Sums of squares for a spin-½ chain with XX, XZ, ZX and Z terms

Each site n ∈ ℤ has a spin ½, with Pauli matrices Xₙ, Yₙ, Zₙ, and

H = Σₙ [XₙXₙ₊₁ + XₙZₙ₊₁ + ZₙXₙ₊₁ + Zₙ].

Bound the ground-state energy per site, e, by writing H as a constant plus squares.

Bounds are rounded outwards (lower ones down, upper ones up), but values after ≈ are rounded to the nearest. Gaps come from the printed numbers.

Term by term, e ≥ −4. Anticommuting terms do better, with a term shared among its translates where that helps: (X₁X₂ + X₁Z₂ + Z₁)² = 3 and (0.5Z₁X₂ + 0.5Z₂X₃)² = 0.5, so e ≥ −√3 − √0.5 ≥ −2.440.

A square A†A has a nonnegative mean, and a Pauli string's lies in [−1, 1]. Write ≃ for equality once summed over translates.
A = 8 + 2X₂ − 5iY₂ + 4Z₂ − 3Z₁Z₂ + 5X₂X₃ + 5X₂Z₃ has A†A = 168 − 24Z₁ − 8X₂ + 84Z₂ + 20X₃ + 20Z₃ + 30Z₁X₂ − 48Z₁Z₂ + 80X₂X₃ + 80X₂Z₃ + 50Z₂X₃ + 50Z₂Z₃ ≃ 168 + 12X₁ + 80Z₁ + 80X₁X₂ + 80X₁Z₂ + 80Z₁X₂ + 2Z₁Z₂.
The summand of H is then ≃ 0.0125 A†A − 2.1 − 0.15 X₁ − 0.025 Z₁Z₂, so e ≥ −2.1 − 0.15 − 0.025 = −2.275.

A better choice:
B = 7 − X₂ + 3Z₂ + 3X₁X₂ + 3Z₁X₂ + 3Z₂X₃ has B†B = 86 − 6X₁ − 6Z₁ − 14X₂ + 42Z₂ + 18X₃ + 42X₁X₂ + 42Z₁X₂ + 42Z₂X₃ ≃ 86 − 2X₁ + 36Z₁ + 42X₁X₂ + 84Z₁X₂.
C = 9 − X₂ + 4Z₂ + 4X₁Z₂ + 4X₂X₃ + 4X₂Z₃ has C†C = 146 + 32X₁ − 18X₂ + 72Z₂ − 8X₃ − 8Z₃ + 72X₁Z₂ + 72X₂X₃ + 72X₂Z₃ ≃ 146 + 6X₁ + 64Z₁ + 72X₁X₂ + 144X₁Z₂.
The summand of H is then ≃ (1/84) B†B + (1/144) C†C − 1027/504 − (1/56) X₁ + (8/63) Z₁, so e ≥ −1027/504 − 1/56 − 8/63 = −275/126 ≈ −2.1825.

A better choice:
D = 10 + 3X₁ + 6X₂ − 12iY₂ + 8Z₂ − 5Z₁Z₂ + 9X₂X₃ + 5X₂Z₃ has D†D = 484 + 60X₁ − 80Z₁ − 72X₂ + 304Z₂ + 108X₃ + 60Z₃ + 36X₁X₂ + 48X₁Z₂ + 120Z₁X₂ − 100Z₁Z₂ + 180X₂X₃ + 100X₂Z₃ + 216Z₂X₃ + 120Z₂Z₃ + 54X₁X₂X₃ + 30X₁X₂Z₃ ≃ 484 + 96X₁ + 284Z₁ + 216X₁X₂ + 148X₁Z₂ + 336Z₁X₂ + 20Z₁Z₂ + 54X₁X₂X₃ + 30X₁X₂Z₃.
E = 3 − 12X₂ − 8X₃ − 8Z₃ + 7iX₁Y₂ − 7Z₂Z₃ + 4X₃X₄ − 2X₃Z₄ has E†E = 399 − 72X₂ + 112Z₂ − 48X₃ − 48Z₃ − 64X₄ + 32Z₄ + 168X₁Z₂ + 192X₂X₃ + 192X₂Z₃ − 42Z₂Z₃ + 24X₃X₄ − 12X₃Z₄ − 98X₁X₂Z₃ − 96X₂X₃X₄ + 48X₂X₃Z₄ ≃ 399 − 184X₁ + 96Z₁ + 216X₁X₂ + 348X₁Z₂ − 42Z₁Z₂ − 96X₁X₂X₃ − 50X₁X₂Z₃.
The summand of H is then ≃ 0.00298 D†D + 0.00161 E†E − 2.08471 + 0.01016 X₁ − 0.00088 Z₁ + 0.00856 X₁X₂ − 0.00132 X₁Z₂ − 0.00128 Z₁X₂ + 0.00802 Z₁Z₂ − 0.00636 X₁X₂X₃ − 0.0089 X₁X₂Z₃, so e ≥ −2.13019, after subtracting the sizes of the leftover strings.

Matrix-product states of bond dimension χ give e ≤ −1.935 (χ = 2) and −1.943 (χ = 4 to 32). From its unrounded means, the best has ⟨D†D⟩ = 28.4 and ⟨E†E⟩ = 31.6. With their weights these contribute 0.085 + 0.051 = 0.136 to its excess of about 0.187 over −2.13019, and the leftover strings the rest. The best product state found has −1.804, which puts the correlation energy at about 0.139. Gaps to −1.943 below are fractions of that.

A semidefinite program finds the best squares built from all strings, of limited length, in a window of sites, with leftover terms of H bounded by their size:

most factors | most sites spanned | window | strings | e ≥ | gap | time
1 | 1 | 4 | 13 | −2.396 | 326% | 0.02 s
1 | 1 | 12 | 37 | −2.389 | 321% | 0.04 s
2 | 2 | 4 | 40 | −2.015 | 52% | 0.03 s
2 | 2 | 10 | 112 | −1.962 | 14% | 0.4 s
2 | 3 | 6 | 100 | −1.971 | 20% | 0.2 s
3 | 3 | 4 | 112 | −2.015 | 52% | 0.2 s
3 | 3 | 6 | 208 | −1.970 | 19% | 3 s
2 | 3 | 10 | 184 | −1.955 | 8.6% | 3 s

So −1.955 ≤ e ≤ −1.943. The lower bound comes from the row (2, 3, 10), by a separate certificate that is not printed. The row (2, 2, 10) falls from −1.962 to −1.976 when the squares may not use Yₙ anywhere, −1.972 without XₙXₙ₊₁, −1.970 without Xₙ, −1.967 without Zₙ, −1.965 without ZₙZₙ₊₁, −1.964 without ZₙXₙ₊₁, −1.964 without XₙZₙ₊₁ and −1.964 without the identity. Other strings, which it uses no more than these, were not tested.

uncertified mean | best row's optimum | trial state
XₙXₙ₊₁ | −0.350 | −0.308
XₙZₙ₊₁ | −0.525 | −0.522
ZₙXₙ₊₁ | −0.525 | −0.522
Zₙ | −0.554 | −0.592
Xₙ | 0.297 | 0.313
ZₙZₙ₊₁ | 0.324 | 0.371
XₙXₙ₊₁Xₙ₊₂ | −0.137 | −0.147
XₙXₙ₊₁Zₙ₊₂ | 0.080 | 0.071